Randomly frozen atoms in a harmonic ruby lattice: the zero-point energy

Atoms of mass 1 on the infinite ruby lattice (the 3.4.6.4 tiling) have one displacement x each. A site has 2 hexagon bonds and 2 triangle bonds. A bond costs ½K(x_i − x_j)², with K = 1 (hexagon) and 1 (triangle). Independently, with probability 2/3, each atom is frozen in place.
Bound the quantum ground-state energy per atom, e, with ħ = 1.

Bounds and ranges, including those in percent, are rounded outwards (lower ends down, upper ends up). Gaps and other percentages come from the printed bounds.

Let ξ = 1 or 0 be the factor on an atom's inverse mass, so that ξ_k = ⟨ξᵏ⟩ = 1/3 for every k ≥ 1. With D the force-constant matrix in mass-weighted coordinates, e = ½ tr √D per atom. This is 0.955174 to 0.955203 if every ξ = 1, and 0 if every ξ = 0. It is jointly concave in the ξ's and, as a trace norm, jointly convex in their square roots. By Jensen's inequality, the uniform crystal with ξ = 1/3 gives e ≤ 0.552, and that with ξ = 1/9 = ⟨√ξ⟩² gives e ≥ 0.318. The latter is also the energy of two pure domains, up to rounding.

At most μ₀ = 1/3 mode per atom can have ω > 0. The moments μ_k = tr Dᵏ per atom are sums over closed walks on the atoms. Staying has the weight 4/m, and stepping along a bond −K/m. Using one atom j times brings a factor ξ_j:
μ₁ = 4ξ₁ = 4/3
μ₂ = 16ξ₂ + 4ξ₁² = 52/9
μ₃ = 64ξ₃ + 48ξ₁ξ₂ − 2ξ₁³ = 718/27
μ₄ = 256ξ₄ + 256ξ₁ξ₃ + 132ξ₂² − 8ξ₁²ξ₂ + 4ξ₁⁴ = 10384/81
μ₅ = 1024ξ₅ + 1280ξ₁ξ₄ + 1360ξ₂ξ₃ + 80ξ₁²ξ₃ + 70ξ₁ξ₂² + 60ξ₁³ξ₂ − 10ξ₁⁵ = 155744/243

Now 2e sums ω over the modes, and μ_k sums ω²ᵏ. By Hölder's inequality, e ≤ ½√(μ₀μ₁) ≤ 0.3334 and e ≥ ½√(μ₁³/μ₂) ≥ 0.3202. Polynomials that are nonnegative for ω ≥ 0 and have no odd power beyond ω, summed over the modes, do better:
(ω − 2)⁴(ω² + 8ω + 20) = ω⁶ − 20ω⁴ + 240ω² − 512ω + 320 ≥ 0, so 1024e ≤ 320μ₀ + 240μ₁ − 20μ₂ + μ₃, or e ≤ 0.3298.
ω(ω − 2)⁴(ω³ + 8ω² + 23.2ω + 25.6) = ω⁸ − 16.8ω⁶ + 112ω⁴ − 448ω² + 409.6ω ≥ 0, so 819.2e ≥ 448μ₁ − 112μ₂ + 16.8μ₃ − μ₄, or e ≥ 0.3281.

Such polynomials with n double roots need the moments up to μ_2n, and the best roots are Gauss nodes. The moments are exact, from an expansion in the fluctuations of ξ with the listed number of terms.
n | μ_2n/μ_(2n−1) | terms | e ≥ | e ≤ | gap/upper bound | seconds from n − 1 to n
2 | 4.82 | 196 | 0.32864 | 0.32969 | 0.32% | 0.004
3 | 5.15 | 1067 | 0.329407 | 0.329531 | 0.038% | 0.007
4 | 5.37 | 5391 | 0.329497 | 0.329519 | 0.0067% | 0.02
5 | 5.54 | 25637 | 0.329513 | 0.329517 | 0.0012% | 0.08
In all, 0.329513 ≤ e ≤ 0.329517.

The random mixture lies 3.489% to 3.495% above two pure domains. At other probabilities, with n = 7:
probability | μ₁ | μ₂ | e ≥ | e ≤ | excess over domains
0.1 | 3.6 | 17.64 | 0.865798 | 0.866038 | 0.71% to 0.75%
0.25 | 3 | 14.25 | 0.727941 | 0.727978 | 1.610% to 1.619%
0.5 | 2 | 9 | 0.491010 | 0.491013 | 2.807% to 2.812%
0.75 | 1 | 4.25 | 0.247896 | 0.247897 | 3.808% to 3.813%
0.9 | 0.4 | 1.64 | 0.099674 | 0.099675 | 4.348% to 4.353%